Cutting a benzenoid C₂₅H₁₃ radical of seven rings into fragments: lower bounds in the Hubbard model

The molecule is C₂₅H₁₃, with the SMILES [CH]1C=Cc2ccc3cc4ccc5cccc6cc7cc1c2c3c7c4c56. Its 25 carbons, numbered in that order, have one π orbital each, and the 31 bonds are 1–2–…–25, 1–20, 4–21, 7–22, 9–24, 12–25, 16–25 and 18–23. The Hamiltonian is H = −t Σ hᵢⱼ + U Σ nᵢ↑nᵢ↓, where hᵢⱼ = Σσ (c†ᵢσ cⱼσ + h.c.) hops along a bond. Here t = 1 and U = 4, so energies are in units of t.

We bound E₀, the lowest energy of this finite lattice model with 25 π electrons, using interacting pieces of at most six atoms.

Bounds are rounded outwards (lower ones down, upper ones up), unless marked “about”. Gaps and percentages come from the printed numbers.

From above, the best determinant found gives −14.193 and a matrix-product state of bond dimension 300 gives E₀ ≤ −16.926, with a hopping energy of −28.9. For a lower bound, put xᵢ = nᵢ − 1 and qᵢ = xᵢ²/2. Since Σxᵢ = 0, the on-site terms equal 4Σqᵢ. If H is cut into pieces, E₀ is at least the sum of their lowest eigenvalues, each taken over all electron numbers N and spins S (Anderson's bound).

Start with the stars (an atom and its neighbours). Each term is shared equally among those of the 25 pieces that contain it. Like pieces share a row.

piece | how many | N, S | energy ≥
−(1/2)(h₁₂ + h₂₃) + (4/3)(q₁ + q₂ + q₃) | 2 | 3, 1/2 | −0.7932
−(1/2)(h₁₂ + h₁,₂₀) + (4/3)(q₁ + q₂) + q₂₀ | 8 | 3, 1/2 | −0.8247
−(1/2)(h₁,₂₀ + h₁₉,₂₀ + h₂₀,₂₁) + (4/3)(q₁ + q₁₉) + q₂₀ + q₂₁ | 7 | 4, 1 | −1.1152
−(1/2)(h₄,₂₁ + h₂₀,₂₁ + h₂₁,₂₂) + q₄ + q₂₀ + q₂₁ + q₂₂ | 5 | 4, 1 | −1.1701
−(1/2)(h₇₈ + h₈₉) + q₇ + q₉ + (4/3)q₈ | 3 | 3, 1/2 | −0.8558

So E₀ ≥ −2×0.7932 − 8×0.8247 − 7×1.1152 − 5×1.1701 − 3×0.8558 = −24.4083. The pieces' ground states disagree: ⟨h₁,₂₀⟩ is 1.02 in {1, 19, 20, 21} but 1.32 in {1, 2, 20} (the symmetry-averaged trial state has 0.92), and ⟨q₂₁⟩ is 0.089 in {7, 21, 22, 23} but 0.187 in {4, 20, 21, 22} (the trial state has 0.136). Moving a little of a term to the piece where it contributes the higher energy raises the sum.

The next table tunes the shares, then adds a free-electron piece that spans the whole graph (its minimum is −Σ|one-electron levels|), and then lets overlapping pieces trade terms Sᵢ·Sⱼ, xᵢxⱼ and longer hops that cancel in the sum.

pieces | how many | atoms in each | equal | tuned | free piece | trades | gap/hopping energy | seconds
bonds | 31 | 2 | −41.94 | −41.86 | −30.31 | −30.31 | 46% | 3.2
stars | 25 | 3–4 | −24.41 | −21.05 | −21.05 | −20.84 | 14% | 6.5
connected triples | 49 | 3 | −27.65 | −25.35 | −24.29 | −24.27 | 25% | 13
hexagons | 7 | 6 | −22.26 | −22.17 | −21.93 | −21.86 | 17% | 10
connected sets of four | 90 | 4 | −27.32 | −20.70 | −20.70 | −20.05 | 11% | 80
bonds with all their neighbours | 31 | 4–6 | −23.79 | −19.97 | −19.97 | −19.12 | 7.6% | 81

For the bonds with all their neighbours, the three steps remove 56%, 0% and 12% of the equal shares' gap. The stars end above the hexagons, although the latter have up to six atoms. Without the free piece, the tuned bonds do worse than simply dropping U, which gives about −35.50.

Here is a whole certificate on the stars, with the shares from the column “tuned” rounded. Copies are images under the twofold symmetry of H. A piece's slack is its mean in the symmetry-averaged trial state less its bound.

piece | copies | N, S | energy ≥ | slack
−0.6(h₁₂ + h₂₃) + 0.9q₁ + 3.4q₂ + 0.5q₃ | 2 | 3, 1/2 | −0.877 | 0.140
−0.4h₁₂ − 0.3h₁,₂₀ + 2.6q₁ + 0.3q₂ − 0.1q₂₀ | 2 | 2, 0 or 4, 0 | −0.524 | 0.120
−0.7h₁,₂₀ − 0.9h₁₉,₂₀ − 0.6h₂₀,₂₁ + 0.5q₁ + 1.6q₁₉ + 4.1q₂₀ − 0.1q₂₁ | 2 | 4, 1 | −1.504 | 0.279
−0.4h₂₃ − 0.3h₃₄ + 0.3q₂ + 2.8q₃ − 0.1q₄ | 2 | 2, 0 or 4, 0 | −0.503 | 0.122
−0.7h₃₄ − 0.6h₄₅ − 0.5h₄,₂₁ + 0.7q₃ + 4.2q₄ + 0.2q₅ − 0.1q₂₁ | 2 | 3, 1/2 or 5, 1/2 | −1.202 | 0.235
−0.4h₄₅ − 0.5h₅₆ − 0.1q₄ + 3.1q₅ + 0.8q₆ | 2 | 3, 1/2 | −0.629 | 0.108
−0.5(h₄,₂₁ + h₂₁,₂₂) − 0.4h₂₀,₂₁ + 4q₂₁ + 0.1q₂₂ | 2 | tie, 3 to 5 electrons | −0.895 | 0.210
−0.5h₅₆ − 0.4h₆₇ + 0.7q₅ + 3q₆ − 0.1q₇ | 2 | 3, 1/2 | −0.651 | 0.110
−0.6(h₆₇ + h₇,₂₂) − 0.9h₇₈ + 0.2q₆ + 4.2q₇ + 1.4q₈ − 0.1q₂₂ | 2 | 4, 1 | −1.441 | 0.266
−0.1(h₇₈ + h₈₉) + 1.2q₈ | 1 | tie, 2 to 4 electrons | −0.113 | 0.048
−0.4h₇,₂₂ − 0.5(h₂₁,₂₂ + h₂₂,₂₃) − 0.1q₇ + 0.2(q₂₁ + q₂₃) + 3.9q₂₂ | 2 | 3, 1/2 or 5, 1/2 | −0.897 | 0.227
−0.1(h₁₆,₁₇ + h₁₇,₁₈) + q₁₇ | 2 | tie, 2 to 4 electrons | −0.128 | 0.047
−0.9(h₁₇,₁₈ + h₁₈,₁₉) − 0.6h₁₈,₂₃ + 1.4(q₁₇ + q₁₉) + 4q₁₈ − 0.1q₂₃ | 1 | 4, 1 | −1.665 | 0.294
−0.4h₁₈,₂₃ − 0.5(h₂₂,₂₃ + h₂₃,₂₄) + 0.1(q₂₂ + q₂₄) + 3.7q₂₃ | 1 | 4, 1 | −0.919 | 0.206

So E₀ ≥ −2×0.877 − 2×0.524 − 2×1.504 − 2×0.503 − 2×1.202 − 2×0.629 − 2×0.895 − 2×0.651 − 2×1.441 − 0.113 − 2×0.897 − 2×0.128 − 1.665 − 0.919 = −21.199. The slacks of all copies add up to 4.276, which is this certificate's gap up to rounding, and 13% of that lies in the piece on {1, 19, 20, 21} and its image. The best entry in the table of all the cuts gives −19.12 ≤ E₀ ≤ −16.926.